Cutting planes from counting electrons and coupling spins: 5 electrons in 8 orbitals of BC at 1.16 Å

BC, with its nuclei 1.16 Å apart along z. We keep 5 electrons in 8 localized ROHF/cc-pVDZ orbitals of the quartet, and freeze the other 6. Filled in the mean field: 1 = sp(C). Half filled: 2 = πx(B–C), 3 = πy(B–C), 4 = sp(B). Empty: 5 = πx*(B–C), 6 = outer σ(B–C), 7 = outer πx(B–C), 8 = outer πy(B–C). Outer orbitals lie beyond the valence shells.

H = Σ h_pq E_pq + ½ Σ (pq|rs)(E_pq E_rs − δ_qr E_ps), where E_pq = a_p†a_q + b_p†b_q, and a and b annihilate up and down electrons. Our bounds are for this finite model, defined by these rounded integrals, with h_pq = h_qp, (pq|rs) = (qp|rs) = (rs|pq) and all others zero. Repulsion integrals under 10 were replaced by their mean field. All energies are in millihartree.
h11 = −2122, h22 = −2076, h33 = −2076, h44 = −1704, h55 = −1678, h66 = −1068, h77 = −1090, h88 = −1089, h14 = −37, h16 = 285, h25 = 196, h27 = 263, h38 = 263, h46 = 165, h57 = 32
(11|11) = 609, (11|22) = 421, (11|33) = 421, (11|44) = 263, (11|55) = 437, (11|66) = 428, (11|77) = 296, (11|88) = 295, (22|22) = 485, (22|33) = 442, (22|44) = 367, (22|55) = 463, (22|66) = 335, (22|77) = 346, (22|88) = 323, (33|33) = 485, (33|44) = 367, (33|55) = 429, (33|66) = 335, (33|77) = 323, (33|88) = 345, (44|44) = 545, (44|55) = 391, (44|66) = 261, (44|77) = 309, (44|88) = 310, (55|55) = 474, (55|66) = 344, (55|77) = 337, (55|88) = 317, (66|66) = 355, (66|77) = 259, (66|88) = 258, (77|77) = 294, (77|88) = 268, (88|88) = 294
(12|12) = 25, (13|13) = 25, (14|14) = 11, (15|15) = 45, (16|16) = 74, (17|17) = 10, (18|18) = 10, (23|23) = 21, (24|24) = 21, (25|25) = 118, (26|26) = 11, (27|27) = 52, (34|34) = 21, (35|35) = 12, (36|36) = 10, (38|38) = 52, (45|45) = 42, (46|46) = 20, (47|47) = 10, (48|48) = 10, (56|56) = 13, (57|57) = 31, (67|67) = 10, (68|68) = 10, (78|78) = 13
(11|14) = 43, (11|16) = −101, (11|25) = −123, (11|27) = −56, (11|38) = −56, (11|46) = −40, (22|14) = 12, (22|16) = −76, (22|25) = −35, (22|27) = −91, (22|38) = −82, (22|46) = −52, (22|57) = −21, (33|14) = 12, (33|16) = −76, (33|25) = −31, (33|27) = −83, (33|38) = −90, (33|46) = −52, (33|57) = −20, (44|14) = −27, (44|16) = −32, (44|25) = 84, (44|27) = −72, (44|38) = −73, (44|46) = −39, (44|57) = −44, (55|16) = −82, (55|25) = −34, (55|27) = −88, (55|38) = −80, (55|46) = −50, (55|57) = −22, (66|14) = 23, (66|16) = −42, (66|25) = −62, (66|27) = −39, (66|38) = −39, (66|46) = −25, (77|16) = −32, (77|27) = −43, (77|38) = −45, (77|46) = −29, (77|57) = −19, (88|16) = −32, (88|27) = −45, (88|38) = −43, (88|46) = −29, (88|57) = −19
(12|15) = −24, (12|56) = 12, (14|16) = −12, (14|25) = −25, (15|17) = −12, (15|26) = 16, (15|45) = −13, (15|56) = −11, (15|67) = −13, (16|25) = 41, (16|27) = 28, (16|38) = 28, (16|46) = 16, (16|57) = −13, (23|78) = 11, (24|45) = 27, (25|57) = −35, (27|38) = 41, (27|46) = 23, (27|57) = 15, (38|46) = 23, (38|57) = 12, (45|67) = 11, (46|57) = 11

How far can a lower bound on the energy E of the lowest quartet be raised by linear inequalities that can be derived by hand, with no new matrix conditions? The variational 2-RDM (two-electron reduced density matrix) lower bound, or bootstrap, is a semidefinite program. Its unknowns are the one- and two-body moments (expectation values), and it minimizes ⟨H⟩ under conditions that the true state meets. The moments that it finds, the minimizer, need not be those of any state. They can be taken real, and averaged over spin rotations and the changes of orbitals' signs that leave H unchanged. For an open shell, averaging over rotations makes the program smaller but the bound weaker. We start with the sum rules ⟨N⟩ = 5, ⟨E_pq N⟩ = 5⟨E_pq⟩ and ⟨S²⟩ = 15/4, and with ⟨O†O⟩ ≥ 0 for every O that removes two electrons (the P condition), adds two (Q) or moves one (G). At each step we try several further conditions, and keep the cheapest that gains at least three quarters as much as the best.

For orbital 1, say, n1 = E11, m1 = 2 − n1, q1 = n1 − 1, S1 is its spin, and s1 and d1 project on single and double occupation. A configuration lists the number of electrons in each orbital. The upper bound comes from a trial state, here the lowest quartet eigenvector, at −6244.938. Its main configurations, with their weights rounded down, are 21110000 97.9%, 11120000 0.34%, 02111000 0.32%, 10121000 0.30%, 01112000 0.29%, 01110200 0.20%. Numbers are computed in floating point unless they are called proved. Proved bounds are rounded outwards. Unproved energies and gains can be off by 1 in their last digit, as we round them so that they add up. Working uses the printed numbers, an expectation value given without working uses the unrounded moments, and a 0 may be a small number rounded.

Step 1. P, Q and G give −6262.254, which leaves a gap of 17.316. We show a few of the moments, rounded, in units of 10⁻³. We mostly pick ones that differ a lot from the trial state's, or that a test below depends on.
moment | meaning | trial state | minimizer
d5 | πx*(B–C) doubly occupied | 3 | 24
m1 | holes in sp(C) | 27 | 464
q2 | excess electrons in πx(B–C) | −3 | 344
q2n5 | excess electrons in πx(B–C) times electrons in πx*(B–C) | −1 | −40
S4·S5 | spin correlation of sp(B) and πx*(B–C) | 1 | −28
E52 | an electron from πx(B–C) to πx*(B–C) | −4 | −97
E52² | a pair from πx(B–C) to πx*(B–C) | 0 | −148
Against the trial state, the minimizer changes the terms of H that move no electrons by +53.34. Among the others, it saves most on moving an electron from πx(B–C) to πx*(B–C) (−34.83), then a pair from πx(B–C) to πx*(B–C) (−17.44).

To find the numbered tests, we scan thousands of simple inequalities at the minimizer, and pick a few that it breaks, favouring short ones with a large estimated gain. For contrast, we sometimes add one that it meets.

(1) The spin of πx*(B–C) can't pair fully with πx(B–C) and sp(B) at once. They have spin j ≤ 1, and its product with a spin ½ is at least −(j + 1)/2. So S5·(S2 + S4) ≥ −s5.
⟨s5 + S2·S5 + S4·S5⟩ = 15 + (−18) + (−28) = −31, which is impossible. The trial state gives 9.6. Mixing in 31/40.6 ≈ 76% of the trial state would repair it, so alone it can close at most that much of the gap.

(2) W = S4·S5 − 2 S3·S5 vanishes unless πx*(B–C) has an unpaired electron. If only orbital 4 has one too, W ≥ −¾, and if only 3 has, W ≥ −½. If both have, W is −¼ in the quartet and ¼ ± ½√7 in the doublets. So, rounding down, W ≥ −(9/8) s5.
⟨(9/8) s5 + S4·S5 − 2 S3·S5⟩ = (9/8)(15) + (−28) − 2(13) ≈ −37, which is impossible. The trial state gives 6.7. So alone it can close at most 37/43.7 ≈ 85% of the gap.

(3) An odd number of electrons in πx*(B–C) and outer πx(B–C) leaves a net spin. With Y = 2 q2 + n5 + n7 − 1 and T = S5 + S7, Y + 2Tz is odd, so its square is at least 1, and averaging over rotations gives 3Y² + 4T² ≥ 3.
⟨Y²⟩ = ⟨5 − 4 q2 − n5 − n7 − 4 s2 + 2 d5 + 2 d7 + 4 q2n5 + 4 q2n7 + 2 n5n7⟩ = 5000 − 4(344) − 64 − 8 − 4(643) + 2(24) + 2(1) + 4(−40) + 4(−3) + 2(2) = 862
⟨T²⟩ = ⟨¾ s5 + ¾ s7 + 2 S5·S7⟩ = ¾(15) + ¾(6) + 2(−1) = 13.75
⟨3Y² + 4T² − 3⟩ = 3(862) + 4(13.75) − 3000 = −359, which is impossible. The trial state gives 122. So alone it can close at most 359/481 ≈ 75% of the gap.

A condition's cost is its number of Lagrange multipliers: one for an equation or inequality, and r(r + 1)/2 for each spin block with r rows, which makes 6304 for P, Q and G. Its gain is the rise in the bound when we add it and solve again.
condition | cost | gain
(1) alone | 1 | 1.009
(2) alone | 1 | 0.544
(3) alone | 1 | 0.765
(1) for every choice of orbitals | 168 | 1.009
(3) for every choice of orbitals | 168 | 0.985
(2) for every choice of orbitals | 336 | 0.721
We keep (1) alone, and the gap falls to 16.307.

Step 2. The unit is now 10⁻⁴.
moment | meaning | trial state | minimizer
m1 | holes in sp(C) | 275 | 4770
q2 | excess electrons in πx(B–C) | −34 | 3471
S1·S3 | spin correlation of sp(C) and πy(B–C) | 21 | 1097
S3·S5 | spin correlation of πy(B–C) and πx*(B–C) | 20 | 135
E52 | an electron from πx(B–C) to πx*(B–C) | −35 | −1062

(4) Let T = S2 + S5 + S7, the spin of πx(B–C), πx*(B–C) and outer πx(B–C), and X = s2 − s5 − s7. If just 2 is singly occupied, X = 1 and a spin is left over, so T² ≥ ¾. Otherwise X ≤ 0. So T² ≥ ¾X.
⟨T² − ¾X⟩ = ⟨(3/2) s5 + (3/2) s7 + 2 S2·S5 + 2 S2·S7 + 2 S5·S7⟩ = (3/2)(202) + (3/2)(59) + 2(−125) + 2(−35) + 2(−15) = 41.5, so it holds. The trial state gives 155.

(5) While πy(B–C) holds one electron, the other orbitals have spin 1 or 2, to make 3/2 in all. Then S3·S = ½(S² + S3² − (S − S3)²) is 5/4 or −¾. So S3·S ≤ (5/4) s3.
⟨S3·S⟩ = ⟨¾ s3 + S1·S3 + S2·S3 + S3·S4 + S3·S5 + S3·S6 + S3·S7 + S3·S8⟩ = ¾(9802) + 1097 + 1600 + 2403 + 135 + 9 + (−1) + (−27) = 12567.5
⟨(5/4) s3 − S3·S⟩ = (5/4)(9802) − 12567.5 = −315, which is impossible. The trial state gives 0.

(6) X = q2 + n5, the electrons in πx(B–C) and πx*(B–C) less 1, takes integer values, so X² ≥ X.
⟨X⟩ = ⟨q2 + n5⟩ = 3471 + 700 = 4171
⟨X²⟩ = ⟨1 + n5 − s2 + 2 d5 + 2 q2n5⟩ = 10000 + 700 − 6376 + 2(249) + 2(−530) = 3762
⟨½X(X − 1)⟩ = ½(3762) − ½(4171) = −204.5, which is impossible. The trial state gives 87. So alone it can close at most 204.5/291.5 ≈ 70% of the gap.

(7) The spin of πy(B–C) can couple to πx*(B–C) only while that holds one electron, and S3·S5 is −¾ in a singlet and ¼ in a triplet. So S3·S5 ≤ ¼ s5.
⟨¼ s5 − S3·S5⟩ = ¼(202) − 135 = −84.5, which is impossible. The trial state gives 1.3.

condition | cost | gain
(5) alone | 1 | 1.107
(6) alone | 1 | 0.699
(7) alone | 1 | 0.181
(3) alone | 1 | 0.955
(5) for every choice of orbitals | 8 | 1.107
(6) for every choice of orbitals | 28 | 0.699
(7) for every choice of orbitals | 56 | 0.260
(4) for every choice of orbitals | 168 | 0.000
(3) for every choice of orbitals | 168 | 1.001
We keep (5) alone, and the gap falls to 15.200.

Step 3. The unit is now 10⁻³.
moment | meaning | trial state | minimizer
m1 | holes in sp(C) | 27 | 445
q2 | excess electrons in πx(B–C) | −3 | 336
q2n5 | excess electrons in πx(B–C) times electrons in πx*(B–C) | −1 | −48
E52 | an electron from πx(B–C) to πx*(B–C) | −4 | −99
E52² | a pair from πx(B–C) to πx*(B–C) | 0 | −139

(8) An odd number of electrons in πx*(B–C) and outer πy(B–C) leaves a net spin. With Y = 2 q2 + n5 + n8 − 1 and T = S5 − S8, Y + 2Tz is odd, so 3Y² + 4T² ≥ 3.
⟨Y²⟩ = ⟨5 − 4 q2 − n5 − n8 − 4 s2 + 2 d5 + 2 d8 + 4 q2n5 + 4 q2n8 + 2 n5n8⟩ = 5000 − 4(336) − 64 − 6 − 4(651) + 2(23) + 2(1) + 4(−48) + 4(1) + 2(1) = 844
⟨T²⟩ = ⟨¾ s5 + ¾ s8 − 2 S5·S8⟩ = ¾(19) + ¾(5) − 2(0) = 18
⟨3Y² + 4T² − 3⟩ = 3(844) + 4(18) − 3000 = −396, which is impossible. The trial state gives 134. So alone it can close at most 396/530 ≈ 75% of the gap.

condition | cost | gain
(8) alone | 1 | 1.055
(3) alone | 1 | 1.268
(8) for every choice of orbitals | 168 | 1.354
(3) for every choice of orbitals | 168 | 1.471
The last addition has raised the gain of (3) from 0.955 to 1.268. We keep (3) alone, and the gap falls to 13.932.

In one more step we solve with 8 conditions, but the one that we would keep narrows the gap by under 1%. We stop without it.

Erdahl's T1 condition is ⟨O†O + OO†⟩ ≥ 0 for any sum O of products of three annihilators. The three-body terms cancel. T2 is like T1, but for products of a creator followed by two annihilators. T2′ extends T2 by letting each of its two squares add its own single annihilators, on any of the same orbitals, to O.
These three additions cost 3, and close 20% of the gap. Leaving out each addition in turn would lose 0.572, 1.420 and 1.268. For comparison, P, Q and G would leave 9.781 with all of T1 at a cost of 15792, or 2.332 with all of T2′ at a cost of 164856. On top of all of T2′, our inequalities would still gain 0.360, so it doesn't imply them all.

For the member of the multiplet with Sz = S, which S₊ annihilates, instead of the average over rotations, P, Q and G alone would cost 18200 and leave an energy gap of 1.121.

For the conditions that we kept, the Lagrange multipliers write H as a constant plus terms with nonnegative expectation values (a sum-of-squares certificate, too long to print). Rounding them and the trial state, checking in exact arithmetic and rounding the result outwards proves −6258.870 ≤ E ≤ −6244.937.
Evaluating the certificate in the trial state shows where the remaining gap is, rounded so as to add up: 3.079 in P, 1.166 in Q, 8.606 in G, 0.648 in (1) and 0.433 in (3). The other condition has under 0.001.